Gap of a frustration-free condensate with 3 modes

N bosons with annihilators a, b, c have the Hamiltonian H/N, where H = B₁†B₁ + B₂†B₂ + B₃†B₃ and
B₁ = ab − ac
B₂ = ab − b²
B₃ = ab − bc
Bound the least nonzero level Δ as N → ∞.

All bounds are rounded outwards (lower ones down, upper ones up). The percentage width comes from the printed bounds.

H is a sum of positive terms hᵢⱼ, one for each pair of particles. On monomials in the creation operators it acts by differentiation, and is an integer matrix. Two particles: H = [[3,−1,−2,−1], [−1,1,0,0], [−1,0,2,0], [−1,0,0,1]] on ab,ac,b²,bc; and H = 0 on any other pair. So a pair term has norm at most 4.415.

Upper bounds. A condensate φ on which every B vanishes has zero energy. Move one boson to an eigenvector of the weighted sum of ∇B∇Bᵀ/|φ|². That state is an eigenstate of H/N up to an error of order 1/√N, so each nonzero eigenvalue x is at least Δ. For example, by amplitudes a:b:c,
1:0:0 has [[0,0,0], [0,3,−1], [0,−1,1]], x(x² − 4x + 2) = 0, so Δ ≤ 2 − √2 ≤ 0.5858.
0:0:1 has [[1,0,0], [0,1,0], [0,0,0]], x(x − 1)² = 0, so Δ ≤ 1.
1:1:1 has [[2,−1,−1], [−1,2,−1], [−1,−1,2]]/3, x(x − 1)² = 0, so Δ ≤ 1.

Lower bounds. H² sums products of pair terms that coincide (≥ 0), share one particle (T) or are disjoint (R ≥ 0). If T + tR ≥ κH for n particles and some fixed t, averaging over the n-subsets of N particles gives T + tR(n − 3)/(N − 3) ≥ κH(N − 2)/(n − 2). For large N the left side is at most H², so Δ ≥ κ/(n − 2). For n = 3, κ is the least generalized eigenvalue away from the zero mode. On the class of connected states on which H acts:
a²b,a²c,ab²,abc,ac²,b³,b²c,bc²: H = [[6,−2,−2,−1,0,0,0,0], [−2,2,0,0,0,0,0,0], [−2,0,8,−1,0,−6,−2,0], [−2,0,−2,5,−2,0,−2,−2], [0,0,0,−1,2,0,0,0], [0,0,−2,0,0,6,0,0], [0,0,−2,−1,0,0,4,0], [0,0,0,−1,0,0,0,2]], T = [[20,−8,−16,−5,2,12,6,2], [−8,4,2,1,0,0,0,0], [−16,2,54,−6,2,−54,−14,2], [−10,2,−12,18,−6,6,−6,−6], [2,0,2,−3,2,0,0,0], [4,0,−18,1,0,30,2,0], [6,0,−14,−3,0,6,12,0], [2,0,2,−3,0,0,0,2]], (κ − 1)(κ − 3)(8κ⁵ − 108κ⁴ + 430κ³ − 471κ² − 204κ + 221) = 0, κ = −0.6648
That proves nothing.

Lower bounds on Δ as n grows. Knabe's version uses only the n-particle gap ε and the pair term's norm, and the other columns are κ/(n − 2):
n | largest matrix | gap ε of H ≥ | Knabe (ε − 4.415)/(n − 2) | t = 0 | t = 1 | t = 100 | seconds
3 | 8 | 1.268 | none | fails (≈ −0.66) | fails (≈ −0.66) | fails (≈ −0.66) | 0.01
4 | 13 | 1.647 | none | fails (≈ −0.33) | fails (≈ −0.26) | 0.00984 | 0.01
5 | 19 | 2.076 | none | fails (≈ −0.19) | fails (≈ −0.064) | 0.294 | 0.01
7 | 34 | 3.086 | none | fails (≈ −0.039) | 0.165 | 0.530 | 0.02
10 | 64 | 4.862 | 0.0558 | 0.0686 | 0.365 | 0.5799 | 0.03
15 | 134 | 7.899 | 0.268 | 0.141 | 0.493 | 0.5836 | 0.08
25 | 349 | 13.8 | 0.408 | 0.191 | 0.539 | 0.5846 | 0.6

So 0.5846 ≤ Δ ≤ 0.5858, a width of 0.20% of the upper bound. A worst state (uncertified) at n = 25, t = 100 has mean composition 96:1:3%, against 100:0:0% for the best condensate above.